Ranking eight arrangements of He₂H³⁺ at R = 1.25 bohr

Two electrons move in the continuum around fixed charges Z = 2, 2 and 1. In atomic units Ĥ is the sum of h = −∇²/2 − ΣZ/r for each electron and the Coulomb energies among the electrons and among the centres. With R = 1.25, the shapes are:
(a) He(1) and H are each a distance R from He(2), at an angle of 75° (Cs)
(b) He(1) and He(2) are each a distance R from H, at an angle of 90° (C2v, in the yz plane)
(c) He(1) and H are each a distance R from He(2), at an angle of 90° (Cs)
(d) He(1) and He(2) are each a distance R from H, at an angle of 120° (C2v, in the yz plane)
(e) He(1) and H are each a distance R from He(2), at an angle of 120° (Cs)
(f) He(1) and He(2) are each a distance R from H, at an angle of 150° (C2v, in the yz plane)
(g) He(1) and H are each a distance R from He(2), at an angle of 150° (Cs)
(h) H is a distance R from He(1) and He(2) is 3R/2 from it, at an angle of 60° (Cs)
How are their lowest singlets and triplets ordered?

Bounds are rounded outwards (lower ones down, upper ones up). Widths come from the printed bounds.

Each shape's own Coulomb energy, and certified bounds on its lowest one-electron levels, are:

shape | centres' energy | lower bounds on the levels of h
(a) | 2/1.25 + 4/1.25 + 2/1.522 ≈ 6.114 | 1a′ −4.773, 2a′ −3.465, 3a′ −2.654
(b) | 2·2/1.25 + 4/1.7678 ≈ 5.463 | 1a₁ −4.315, 1b₂ −3.568, 2a₁ −2.459
(c) | 2/1.25 + 4/1.25 + 2/1.768 ≈ 5.931 | 1a′ −4.707, 2a′ −3.443, 3a′ −2.579
(d) | 2·2/1.25 + 4/2.165 ≈ 5.048 | 1a₁ −4.050, 1b₂ −3.536, 2a₁ −2.304
(e) | 2/1.25 + 4/1.25 + 2/2.165 ≈ 5.724 | 1a′ −4.632, 2a′ −3.430, 3a′ −2.411
(f) | 2·2/1.25 + 4/2.415 ≈ 4.856 | 1a₁ −3.924, 1b₂ −3.504, 2a₁ −2.225
(g) | 2/1.25 + 4/1.25 + 2/2.415 ≈ 5.628 | 1a′ −4.596, 2a′ −3.427, 3a′ −2.263
(h) | 2/1.25 + 2/1.654 + 4/1.875 ≈ 4.943 | 1a′ −4.098, 2a′ −3.468, 3a′ −2.414

The electrons' repulsion is positive, so filling those levels gives a lower bound, called bare. Bazley's bound restores part of the repulsion, by the Cauchy–Schwarz inequality 1/r₁₂ ≥ (Q r₁₂ Q)⁻¹ on a set Q of orbital pairs. Correlated Gaussians give the upper bound. If that lies below Bazley's bound ρ on the next level of the same symmetry (or a later one, if several are treated together), their residual, weighted by the inverse kinetic energy, gives a third lower bound (Temple and Lehmann). The lowest singlet has no node and so is totally symmetric, while for other spins the lower bounds are taken over every symmetry and Gaussians are tried in the likeliest. The leading configurations' weights are uncertified. Energies below include the centres' own, unrounded. Each enclosure's width is divided by the difference between the table's highest and lowest upper bounds, and braces group overlapping enclosures.

singlet | lowest found | bare | Bazley | best enclosure | width
(a) | ¹A′ (1a′)² 97% | −3.432 | −2.399 | [−2.3427896, −2.3427254] | 0.028%
(b) | ¹A₁ (1a₁)² 95% | −3.168 | −2.297 | [−2.2630950, −2.2630827] | 0.0054%
(c) | ¹A′ (1a′)² 97% | −3.483 | −2.454 | [−2.4011095, −2.4010436] | 0.029%
(d) | ¹A₁ (1a₁)² 91% | −3.053 | −2.280 | [−2.2544020, −2.2543904] | 0.0051%
(e) | ¹A′ (1a′)² 96% | −3.541 | −2.511 | [−2.4580289, −2.4579676] | 0.027%
(f) | ¹A₁ (1a₁)² 87% | −2.992 | −2.272 | [−2.2538147, −2.2538030] | 0.0052%
(g) | ¹A′ (1a′)² 96% | −3.564 | −2.538 | [−2.4802276, −2.4801758] | 0.023%
(h) | ¹A′ (1a′)² 90% | −3.254 | −2.423 | [−2.393811, −2.393645] | 0.073%

So (g) < (e) < (c) < (h) < (a) < (b) < (d) < (f), with (g) the lowest of these by at least 0.0221469. Of 28 comparisons with the upper bounds, the bare bounds settle 0, Bazley's 22 and the best 28. Without the centres' energy the order is (a) < (c) < (e) < (g) < (b) < (h) < (d) < (f).

triplet | lowest found | bare | Bazley | best enclosure | width
(a) | ³A′ 1a′ 2a′ 99% | −2.124 | −1.417 | [−1.399494, −1.399332] | 0.024%
(b) | ³B₂ 1a₁ 1b₂ over 99% | −2.421 | −1.824 | [−1.81039520, −1.81038991] | 0.00078%
(c) | ³A′ 1a′ 2a′ 99% | −2.219 | −1.522 | [−1.507581, −1.507450] | 0.019%
(d) | ³B₂ 1a₁ 1b₂ 99% | −2.539 | −2.014 | [−2.00362164, −2.00361728] | 0.00064%
(e) | ³A′ 1a′ 2a′ 99% | −2.339 | −1.656 | [−1.640074, −1.639971] | 0.015%
(f) | ³B₂ 1a₁ 1b₂ 99% | −2.572 | −2.085 | [−2.07861725, −2.07861290] | 0.00064%
(g) | ³A′ 1a′ 2a′ 99% | −2.395 | −1.723 | [−1.7021215, −1.7020600] | 0.0091%
(h) | ³A′ 1a′ 2a′ over 99% | −2.624 | −2.067 | [−2.0561662, −2.0561051] | 0.0090%

So (f) < (h) < (d) < (b) < (g) < (e) < (c) < (a), with (f) the lowest of these by at least 0.02244670. Of 28 comparisons with the upper bounds, the bare bounds settle 0, Bazley's 28 and the best 28. Without the centres' energy the order is (a) < (c) < (e) < (g) < (b) < (d) < (h) < (f).